Temple's inequality by Wick ordering in two dimensions

(a) A particle in two dimensions has H = −∇² + V with V = x⁴ + x²y²/4 + y⁴/4 − xy²/2 + x² (ħ²/2m = 1). E₀ is its lowest energy. Enclose E₀ from the mean and variance of H in a Gaussian.
(b) As in (a), with V = x⁴ + x²y²/2 + y⁴/4 − xy²/2 + x².
(c) As in (a), with V = x⁴ + 2x²y² + y⁴/4 − xy²/2 + x².

Bounds are rounded outwards (lower ones down, upper ones up), and energy variances are rounded up. Gaps and percentages come from the rounded numbers as printed.

(a) The ground state is unchanged by every reversal of coordinates that keeps V; let E₁ be the next such level. With V₀ = 16x²/9 + 4y²/9,
  V − V₀ = (x² + y²/8 − 23/36)² + (15/64)(y² − 16x/15 − 82/135)² + (7/30)(x − 41/63)² − 673/1134
V₀'s first such excited state is the one that grows as x times its Gaussian, at 4/3 + 2/3 + 8/3 = 14/3, so E₁ ≥ 14/3 − 673/1134 > 4 = ρ. If E₁ ≥ ρ, then (H − E₀)(H − ρ) ≥ 0, so a state of mean energy η < ρ and variance σ² gives Temple's bounds η − σ²/(ρ − η) ≤ E₀ ≤ η.

If a Gaussian φ² gives x the variance α, the Wick powers :x²: = x² − α, :x³: = x³ − 3αx and :x⁴: = x⁴ − 6αx² + 3α² are orthogonal, with ⟨(:xⁿ:)²⟩ = n!αⁿ. Mixed powers are their products. In them, the constant term of Hφ/φ is η and the rest gives σ².

Take φ = e^(−x² − y²/2), with variances (1/4, 1/2). Then
  Hφ/φ = x⁴ + x²y²/4 + y⁴/4 − xy²/2 − 3x² − y² + 3
    = :x⁴: + (1/4):x²y²: + (1/4):y⁴: − (1/2):xy²: − (11/8):x²: − (3/16):y²: − (1/4):x: + 69/32
  σ² = (3/32) + (1/4)²(1/16) + (1/4)²(3/2) + (1/2)²(1/8) + (11/8)²(1/8) + (3/16)²(1/2) + (1/4)²(1/4) ≤ 0.493
with 48% of that from :x²:. So η = 69/32 and E₀ ≥ 69/32 − 0.493/(4 − 69/32) > 1.888.

Take φ = e^(−5x²/6 − y²/2), with variances (3/10, 1/2). Then
  Hφ/φ = x⁴ + x²y²/4 + y⁴/4 − xy²/2 − 16x²/9 − y² + 8/3
    = :x⁴: + (1/4):x²y²: + (1/4):y⁴: − (1/2):xy²: + (53/360):x²: − (7/40):y²: − (1/4):x: + 1277/600
  σ² = (243/1250) + (1/4)²(9/100) + (1/4)²(3/2) + (1/2)²(3/20) + (53/360)²(9/50) + (7/40)²(1/2) + (1/4)²(3/10) ≤ 0.37
with 53% of that from :x⁴:. So η = 1277/600 and E₀ ≥ 1277/600 − 0.37/(4 − 1277/600) > 1.930.

So 1.930 ≤ E₀ ≤ 2.129, a gap of 9.5% of the zero-point energy. Numerically (uncertified) E₀ ≈ 2.0909. On the same scale the lower bounds 1.888 and 1.930 miss it by 9.7% and 7.7%, and the upper bounds 2.157 and 2.129 by 3.2% and 1.8%.

(b) With V₀ = 9x²/4 + 9y²/16,
  V − V₀ = (x² + y²/4 − 7/8)² + (3/16)(y² − 4x/3 − 1/3)² + (1/6)(x − 1/2)² − 53/64
V₀'s first such excited state is the one that grows as x times its Gaussian, at 3/2 + 3/4 + 3 = 21/4, so E₁ ≥ 21/4 − 53/64 > 22/5 = ρ.

Take φ = e^(−x² − y²/2), with variances (1/4, 1/2). Then
  Hφ/φ = x⁴ + x²y²/2 + y⁴/4 − xy²/2 − 3x² − y² + 3
    = :x⁴: + (1/2):x²y²: + (1/4):y⁴: − (1/2):xy²: − (5/4):x²: − (1/8):y²: − (1/4):x: + 35/16
  σ² = (3/32) + (1/2)²(1/16) + (1/4)²(3/2) + (1/2)²(1/8) + (5/4)²(1/8) + (1/8)²(1/2) + (1/4)²(1/4) ≤ 0.454
with 43% of that from :x²:. So η = 35/16 and E₀ ≥ 35/16 − 0.454/(22/5 − 35/16) > 1.982.

Take φ = e^(−7x²/8 − y²/2), with variances (2/7, 1/2). Then
  Hφ/φ = x⁴ + x²y²/2 + y⁴/4 − xy²/2 − 33x²/16 − y² + 11/4
    = :x⁴: + (1/2):x²y²: + (1/4):y⁴: − (1/2):xy²: − (11/112):x²: − (3/28):y²: − (1/4):x: + 1697/784
  σ² = (384/2401) + (1/2)²(4/49) + (1/4)²(3/2) + (1/2)²(1/7) + (11/112)²(8/49) + (3/28)²(1/2) + (1/4)²(2/7) ≤ 0.335
with 48% of that from :x⁴:. So η = 1697/784 and E₀ ≥ 1697/784 − 0.335/(22/5 − 1697/784) > 2.014.

So 2.014 ≤ E₀ ≤ 2.165, a gap of 7.1% of the zero-point energy. Numerically (uncertified) E₀ ≈ 2.1319. On the same scale the lower bounds 1.982 and 2.014 miss it by 7.0% and 5.5%, and the upper bounds 2.188 and 2.165 by 2.6% and 1.6%.

(c) With V₀ = 25x²/9 + y²,
  V − V₀ = (x² + 2y²/5 − 169/180)² + (9/100)(y² − 5x/9 − 130/81)² + (6/5)(xy − y/6)² + (13/180)(x − 10/9)² + y²/150 − 481/400
V₀'s first such excited state is the one that grows as x times its Gaussian, at 5/3 + 1 + 10/3 = 6, so E₁ ≥ 6 − 481/400 > 47/10 = ρ.

Take φ = e^(−x² − y²/2), with variances (1/4, 1/2). Then
  Hφ/φ = x⁴ + 2x²y² + y⁴/4 − xy²/2 − 3x² − y² + 3
    = :x⁴: + 2:x²y²: + (1/4):y⁴: − (1/2):xy²: − (1/2):x²: + (1/4):y²: − (1/4):x: + 19/8
  σ² = (3/32) + 2²(1/16) + (1/4)²(3/2) + (1/2)²(1/8) + (1/2)²(1/8) + (1/4)²(1/2) + (1/4)²(1/4) ≤ 0.547
with 46% of that from :x²y²:. So η = 19/8 and E₀ ≥ 19/8 − 0.547/(47/10 − 19/8) = 39799/18600 > 2.139.

So 2.139 ≤ E₀ ≤ 2.375, a gap of 10% of the zero-point energy. Numerically (uncertified) E₀ ≈ 2.3333. On the same scale the lower bound misses it by 8.3%, and the upper by 1.8%.